Density-matrix conditions for a C₈H₆ hydrocarbon with one triangle and one pentagon in the Hubbard model

The molecule is C₈H₆, with the SMILES C=CC1=C2C=CC=C21. Its eight carbons, numbered in that order, have one π orbital each, and the nine bonds are 1–2–…–8, 3–8 and 4–8. The Hamiltonian is H = −t Σ hᵢⱼ + U Σ nᵢ↑nᵢ↓, where hᵢⱼ = Σσ (c†ᵢσ cⱼσ + h.c.) hops along a bond. Here t = 1 and U = 8, so energies are in units of t.

We bound E₀, the lowest energy of this finite lattice model with eight π electrons and any spin, by minimizing ⟨H⟩ under conditions that every two-electron density matrix obeys. The dual solutions are verified in interval arithmetic.

Bounds are rounded outwards (lower ones down, upper ones up, after a tiny safety margin that can shift even round values). Gaps, gains and their percentages come from the printed numbers.

The Hückel levels are −2.537, −1.414, −0.849, −0.618, 0.489, 1.414, 1.618 and 1.898, so eight free electrons close a shell below a gap of 1.107. The best determinant found, which breaks spin symmetry with |n↑ − n↓| up to 0.97, gives E₀ ≤ −1.979 and a Lanczos vector of spin 0 over 4900 determinants gives E₀ ≤ −2.739, a correlation energy of 0.760.

Averaged over spin rotations and the symmetry (4↔8, 5↔7), the one- and two-electron density matrices have 616 distinct entries, which fix ⟨H⟩ and are tied by ⟨Σnᵢ⟩ = 8 and ⟨c†c(Σnᵢ − 8)⟩ = 0. Condition D asks for ⟨A†A⟩ ≥ 0 for every combination A of products cc, which gives blocks of 36 singlet and 28 triplet pairs. Alone, it lets all 28 electron pairs take the ground state of two electrons with the one-body terms divided by 7. That energy is at least −0.6089 for a singlet and −0.5646 for a triplet, so E₀ ≥ 28×(−0.6089) = −17.0492. This puts 6.72 electrons in one orbital.

Q does the same for c†c†, and G for c†c less a constant, with 64 charge and 64 spin operators. T1 and T2 ask for ⟨A†A + AA†⟩ ≥ 0 with A made of ccc or of c†cc, in which three-electron terms cancel; T2 has 512 spin-½ and 224 spin-3/2 operators. Symmetry splits the blocks further.

conditions | largest block | seconds | E₀ ≥ | gap/correlation energy
DQ | 24 | 0.5 | −5.459 | 358%
DG | 40 | 1.2 | −3.368 | 83%
DQG | 40 | 1.5 | −3.264 | 69%
DQG + T1 | 94 | 4.4 | −2.920 | 24%
DQG + T2 terms within a bond | 40 | 1.7 | −3.239 | 66%
DQG + T2 terms on any two atoms | 108 | 2.7 | −2.932 | 25%
DQG + T1 + T2 | 288 | 38 | −2.835 | 13%

The optima found violate the missing conditions by these lowest eigenvalues, for A with a unit vector of coefficients over distinct products of spin orbitals.

optimum | Q (singlet, triplet) | G (charge, spin) | T1 (spin ½, 3/2) | T2 (spin ½, 3/2)
D | −2.7, −2.7 | −5.7, −20 | −2.8, −2.8 | −20, −20
DQ | imposed | −0.92, −0.92 | −0.22, −0.15 | −1.0, −0.95
DG | −0.095, −0.017 | imposed | −0.16, −0.065 | −0.18, −0.10
DQG | imposed | imposed | −0.094, −0.051 | −0.12, −0.10
DQG + T1 | imposed | imposed | imposed | −0.050, −0.038

A most violated T2 operator at the DQG optimum has 7%, 44% and 49% of its weight on one, two and three atoms. Of the 0.429 that T1 and T2 gain together, T1 alone brings 80% and T2 within bonds 6%. Taking one block out of DQG lowers its unrounded bound by 0.305 for G's spin block, 0.134 for G's charge block, 0.103 for D's singlets, 0.100 for Q's singlets and 0.001 for D's triplets, and by under 0.001 for Q's triplets. Some of the uncertified optimal moments compare with the symmetry-averaged trial state's as follows.

moment | DQ | DQG | all five | trial state
⟨n₁⟩ | 0.995 | 1.000 | 1.000 | 1.000
⟨n₂⟩ | 0.995 | 1.000 | 1.000 | 0.999
⟨n₃⟩ | 0.981 | 0.990 | 0.988 | 0.985
⟨n₄⟩ | 0.999 | 0.997 | 1.000 | 1.003
⟨n₅⟩ | 1.014 | 1.006 | 1.005 | 1.005
⟨n₁↑n₁↓⟩ | 0.027 | 0.024 | 0.025 | 0.025
⟨n₂↑n₂↓⟩ | 0.029 | 0.040 | 0.039 | 0.037
⟨n₃↑n₃↓⟩ | 0.029 | 0.041 | 0.044 | 0.042
⟨n₄↑n₄↓⟩ | 0.036 | 0.043 | 0.045 | 0.044
⟨n₅↑n₅↓⟩ | 0.043 | 0.044 | 0.043 | 0.043
⟨h₁₂⟩ | 1.357 | 0.773 | 0.792 | 0.837
⟨h₂₃⟩ | 0.490 | 0.644 | 0.523 | 0.439
⟨h₃₄⟩ | 0.888 | 0.571 | 0.585 | 0.606
⟨h₄₅⟩ | 0.983 | 0.697 | 0.691 | 0.704
⟨h₄₈⟩ | 0.224 | 0.461 | 0.268 | 0.124
⟨S₁·S₂⟩ | −1.700 | −0.571 | −0.583 | −0.636
⟨S₂·S₃⟩ | −0.292 | −0.359 | −0.273 | −0.203
⟨S₃·S₄⟩ | −0.748 | −0.267 | −0.311 | −0.353
⟨S₄·S₅⟩ | −0.932 | −0.413 | −0.426 | −0.460
natural occupation 3 | 1.707 | 1.365 | 1.354 | 1.397
natural occupation 4 | 1.686 | 1.334 | 1.324 | 1.324
natural occupation 5 | 0.317 | 0.763 | 0.734 | 0.687
natural occupation 6 | 0.285 | 0.471 | 0.536 | 0.572

As U varies, the first three rungs give these lower bounds.

U | best determinant | trial spin | E₀ ≤ | DQ | DG | DQG | last gap/correlation energy
−4 | −20.011 | 0 | −21.212 | −112.001 | −21.559 | −21.502 | 24%
1 | −8.800 | 0 | −8.934 | −9.306 | −8.968 | −8.962 | 21%
2 | −6.772 | 0 | −7.314 | −8.304 | −7.454 | −7.425 | 20%
4 | −3.842 | 0 | −4.937 | −6.980 | −5.388 | −5.296 | 33%
8 | −1.979 | 0 | −2.739 | −5.459 | −3.368 | −3.264 | 69%
16 | −0.997 | 0 | −1.414 | −3.941 | −1.882 | −1.820 | 97%